Delsarte–Yudin bounds for 98 axes on ℝP¹³ with the Riesz repulsion 1/r²

N = 98 undirected axes in ℝ¹⁴ act as classical particles. Two at an angle θ have the distance r = sin θ. The energy E sums 1/r² over all 4753 pairs, and E₀ is its minimum.

Bounds are rounded outwards (lower ones down, upper ones up). Gaps come from the printed bounds.

With t = cos²θ, a pair has f(t) = 1/(1 − t). The zonal polynomials of ℝP¹³ are P₁ = (14t − 1)/13, P₂ = (96t² − 32t + 1)/65, P₃ = (528t³ − 360t² + 54t − 1)/221, P₄ = (18304t⁴ − 19712t³ + 6160t² − 560t + 7)/4199, … By the addition theorem, each structure factor S_k = 1 + (1/49) Σ_pairs P_k(t) is a sum of squares. For h = Σ c_k P_k,
E = 4802 c₀ − 49 h(1) + Σ_pairs (f − h) + 49 Σ_(k≥1) c_k S_k,
so E₀ ≥ 4802 c₀ − 49 h(1) if h ≤ f and c₁, c₂, … ≥ 0.

Where should h touch f? The uniform moments are ⟨t^j⟩ = 1/14, 3/224, … If S₁ to S_m vanished, a particle's 97 partners would have Σ t^j = 98⟨t^j⟩ − 1 = 6, 5/16, … up to j = m. Rule m, the Gauss or Radau quadrature for these sums, puts w partners at each root t of a polynomial. As f's derivatives are nonnegative, its Hermite interpolant there is an h ≤ f. Each has c_k ≥ 0, and proves E₀ ≥ 49 Σ w f. The last column is the rule's own 1 + Σ w P_(m+1)(t), which no real configuration can make negative. All entries are calculated from the unrounded t and w.
m | polynomial | t (w) | f(t) | lower bound | S_(m+1)
1 | 97t − 6 | 0.062 (97) | 1.066 | 5066.38 | 0.087
At m = 2 the rule needs w = −18 at t = 0. Rule 1 has S₃ = 1.5, S₄ = 0.80, S₅ = 1.1, S₆ = 0.98, S₇ = 1.0, and nothing negative up to k = 12, so by duality those degrees add nothing.

The tangent at t = 0.06 is, to 5 decimals,
h = 1.06383 + 1.13173(t − 0.06)
= 0.99593 + 1.13173t
= 1.07676 + 1.0509 P₁.
Here f − h = (t − 0.06)² f⁽²⁾(ξ)/2 ≥ 0, h(1) = 2.12766 and E₀ ≥ 5066.3.

The best of 1000 numerical descents has, numerically, 61 kinds of site, with t from 7×10⁻⁸ to 0.201. Its verified energy gives 5066.38 ≤ E₀ ≤ 5071.34. Random positions average 5185.1, so the correlation energy (the amount that the upper bound saves) is 113.8. Relative to the correlation energy, the gap is 4.4% at degree 1.

Of the remaining gap of 4.96, Σ (f − h) supplies 98.5% (all shares are uncertified, and from unrounded values). Here the trial's pairs are assigned to the relaxed optimum's nearest shell in t:
r | partners, relaxed | partners, trial | share of gap
0.969 | 97.0 | 97 | 98.5%
The S_k supply 1.5%. Forbidding P_k at degree 1 adds the last column to the relative gap. A 0 means zero within the solvers' tolerance.
k | c_k | relaxed S_k | trial S_k | share of gap | loss
1 | 1.06 | 0 | 0.0014 | 1.5% | 275%

No slack term can exceed the gap, so a ground state has every r ≥ 0.37 (by interval bounds on the last f − h; the trial's least is 0.894) and S₁ ≤ 4.96/(49c₁) ≤ 0.096.